Stability against breakup of charges (+3, +3, −4, −2) of masses (10, 10, 2, 1)

Four point charges move in continuous three-dimensional space, with H = Σ pᵢ²/2mᵢ + Σᵢ<ⱼ qᵢqⱼ/rᵢⱼ and ħ = 1. Particles 1 to 4 have charges +3, +3, −4, −2 and masses 10, 10, 2, 1. E is the bottom of the spectrum, at zero total momentum, with identical particles symmetric in space. Labels such as 13 name groups of particles. Is there a bound state, and by how much?

All bounds are rounded outwards (lower ones down, upper ones up). Percentages come from the printed numbers and, except the first trial function's, are rounded down.

By the HVZ theorem the continuum starts at the lowest breakup into two fragments. A trial energy proves binding only against lower bounds on those. A fragment with no attraction counts as 0, and a pair with attraction −g/r and ν = 1/mᵢ + 1/mⱼ has −g²/(2ν). Triples are bounded below by a verified local energy (Barta) or by their pairs. Upper bounds come from Gaussians or from their own breakups. Rounded outwards:
13, 23: g = 12, ν = 0.6, energy −120
14, 24: g = 6, ν = 1.1, energy [−16.364, −16.363]
123: [−156.200, −155.846], at least 29% below its pair 13
124: [−16.386, −16.363], not shown to be below its pair 14
134, 234: [−120.177, −120.000], not shown to be below its pair 13

The breakups, up to symmetry, are:
fragments | their charges | energy
123 + 4 | +2, −2 | [−156.200, −155.846]
13 + 24 | −1, +1 | [−136.364, −136.363]
134 + 2 | −3, +3 | [−120.177, −120.000]
124 + 3 | +4, −4 | [−16.386, −16.363]
12 + 34 | +6, −6 | 0
The lowest is 123 + 4. If the lowest breakup has oppositely charged fragments, their 1/r tail binds them. Here every breakup is of that type. So the system is bound whatever a trial function gives.

A first trial function is exp(−Σ aᵢⱼrᵢⱼ²), with a₁₃ = a₂₃ = 61, a₁₄ = a₂₄ = 2.4 and the rest zero. Its kinetic energy is (3/2)Σaν ≈ (3/2)(2 × 61 × 0.6 + 2 × 2.4 × 1.1) ≈ 117.7. Each ⟨1/r⟩ is √(8/(πΩ)), where Ω is the pair's resistance in a network of conductances aᵢⱼ: Ω₁₂ = 0.03155, Ω₁₃ = Ω₂₃ = 0.01608, Ω₁₄ = Ω₂₄ = 0.2162, Ω₃₄ = 0.2165. The potential energy is 9 × 8.984 − 24 × 12.58 − 12 × 3.432 + 8 × 3.430 ≈ −234.8. The total, about −117.1, is 25% short of −156.200.

Sums of such Gaussians, symmetrized and with every aᵢⱼ locally optimized as a random search adds terms, under a growing cap on their widths, give in ball arithmetic the upper bounds U. Margins are relative, and rounded down.
Gaussians | U | margin below −156.200 | below −155.846 (no proof) | seconds
1 | −139.6 | −10.7% | −10.5% | 0.01
3 | −158.1 | 1.21% | 1.44% | 0.05
8 | −162.8 | 4.22% | 4.46% | 0.2
20 | −163.985 | 4.98% | 5.22% | 0.6
60 | −164.214 | 5.13% | 5.36% | 1.7
200 | −164.229 | 5.14% | 5.37% | 8.5

U first passes −156.200 with three Gaussians. The system is bound, by at least 8.02. A separate splitting of H into triples gives E ≥ −172.36, so the binding energy is at most 16.6.

In the last trial state (⟨1/r⟩ is rounded so as to raise the energy, and ⟨r⟩ is uncertified):
pairs | qᵢqⱼ | ⟨1/r⟩ | ⟨r⟩ | ⟨r⟩ of the pair alone
12 | +9 | 10.021 | 0.121 | –
13, 23 | −12 | 16.677 | 0.0925 | 0.0750
14, 24 | −6 | 4.0575 | 0.368 | 0.275
34 | +8 | 3.7899 | 0.376 | –